Six strictly correlated electrons in a row of four model atoms

On a continuous line, the density ρ is a sum of normalized peaks, with weights 1 for exp(−3|x|), 1 for exp(−3|x − 3|), 1 for exp(−3|x − 6|) and 3 for exp(−2|x − 8|). Pairs at distance d repel with w = 1/d − 1/√(d² + 16). V is the least mean repulsion of any plan, a joint distribution of the six positions with density ρ.

Bounds on the repulsion are rounded outwards (lower ones down, upper ones up). Gaps come from the printed numbers.

Let N(x) be the mean number to the left of x. For falling, convex w, Seidl's plan is optimal (Colombo, De Pascale and Di Marino): draw t uniformly from (0, 1), and put the electrons where N(x) = t, t + 1, t + 2, t + 3, t + 4 and t + 5. It keeps the count in every interval as steady as whole numbers allow. Here the electrons' territories meet at x = 1.50, 4.46, 6.58, 7.80 and 8.20.

To bound its energy, cut t into K equal slices. Since w is convex, a pair's mean repulsion in a slice is at least w at its mean distance (Jensen), and at most the chord of w there, drawn across all distances that the positions' ranges allow (w at the least, if they are unbounded). For K = 5, with the chords from unrounded positions:
t | ranges of the positions | mean positions | repulsion ≥ | ≤
0 to 0.2 | −∞ to −0.31, 1.50 to 2.69, 4.46 to 5.67, 6.58 to 7.04, 7.80 to 7.89, 8.20 to 8.31 | −0.64, 2.38, 5.35, 6.82, 7.85, 8.26 | 4.60 | 5.38
0.2 to 0.4 | −0.31 to −0.07, 2.69 to 2.93, 5.67 to 5.91, 7.04 to 7.35, 7.89 to 7.97, 8.31 to 8.46 | −0.177, 2.823, 5.802, 7.210, 7.929, 8.383 | 5.08 | 5.39
0.4 to 0.6 | −0.07 to 0.07, 2.93 to 3.07, 5.91 to 6.05, 7.35 to 7.55, 7.97 to 8.03, 8.46 to 8.66 | 0.00, 3.00, 5.98, 7.45, 8.00, 8.55 | 5.17 | 5.45
0.6 to 0.8 | 0.07 to 0.31, 3.07 to 3.31, 6.05 to 6.24, 7.55 to 7.69, 8.03 to 8.11, 8.66 to 9.01 | 0.177, 3.176, 6.137, 7.620, 8.072, 8.814 | 5.03 | 5.34
0.8 to 1 | 0.31 to 1.50, 3.31 to 4.46, 6.24 to 6.58, 7.69 to 7.80, 8.11 to 8.20, 9.01 to ∞ | 0.62, 3.62, 6.39, 7.75, 8.16, 9.51 | 4.50 | 5.65

Averaging over the slices, with the last upper bound standing for V in gap/V:
K | V ≥ | V ≤ | gap/V | time
1 | 4.38 | no bound | – | 0.03 s
2 | 4.74 | 8.29 | 72% | 0.08 s
5 | 4.876 | 5.442 | 12% | 0.08 s
20 | 4.916 | 4.963 | 0.96% | 0.2 s
100 | 4.9199 | 4.9231 | 0.065% | 1 s
500 | 4.920223 | 4.920482 | 0.0053% | 6 s

The dual certificate is the Kantorovich potential u, whose slope at x is the leftward force from the other electrons when one is at x. With u(−∞) = 0, uncertified and from unrounded positions:
x | ρ | N(x) | the others | u′ | u
−1 | 0.075 | 0.025 | 2.0, 5.0, 6.6, 7.8, 8.2 | 0.11 | 0.24
0 | 1.5 | 0.500 | 3.0, 6.0, 7.5, 8.0, 8.5 | 0.11 | 0.35
1 | 0.078 | 0.976 | 4.0, 6.5, 7.8, 8.2, 10.1 | 0.12 | 0.47
2 | 0.078 | 1.024 | −1.0, 5.0, 6.6, 7.8, 8.2 | 0.05 | 0.56
3 | 1.5 | 1.500 | 0.0, 6.0, 7.5, 8.0, 8.5 | 0.07 | 0.62
4 | 0.079 | 1.977 | 1.0, 6.5, 7.8, 8.2, 10.1 | 0.14 | 0.71
5 | 0.086 | 2.027 | −1.0, 2.0, 6.6, 7.8, 8.2 | 0.42 | 0.96
6 | 1.6 | 2.527 | 0.0, 3.0, 7.5, 8.0, 8.6 | 0.69 | 1.59
7 | 0.48 | 3.178 | −0.3, 2.7, 5.6, 7.9, 8.3 | 1.30 | 2.40
8 | 3.0 | 4.499 | 0.0, 3.0, 6.0, 7.5, 8.5 | −0.30 | 5.84
9 | 0.41 | 5.797 | 0.3, 3.3, 6.2, 7.7, 8.1 | −1.94 | 1.75
10 | 0.055 | 5.973 | 1.0, 3.9, 6.5, 7.8, 8.2 | −0.54 | 0.71

Moving the peaks, with their shapes fixed (K = 200):
centres | V ≥ | V ≤
0, 1.5, 3, 4 | 8.0110 | 8.0124
0, 2.25, 4.5, 6 | 5.9011 | 5.9023
0, 4.5, 9, 12 | 4.1046 | 4.1057
0, 6, 12, 16 | 3.8007 | 3.8018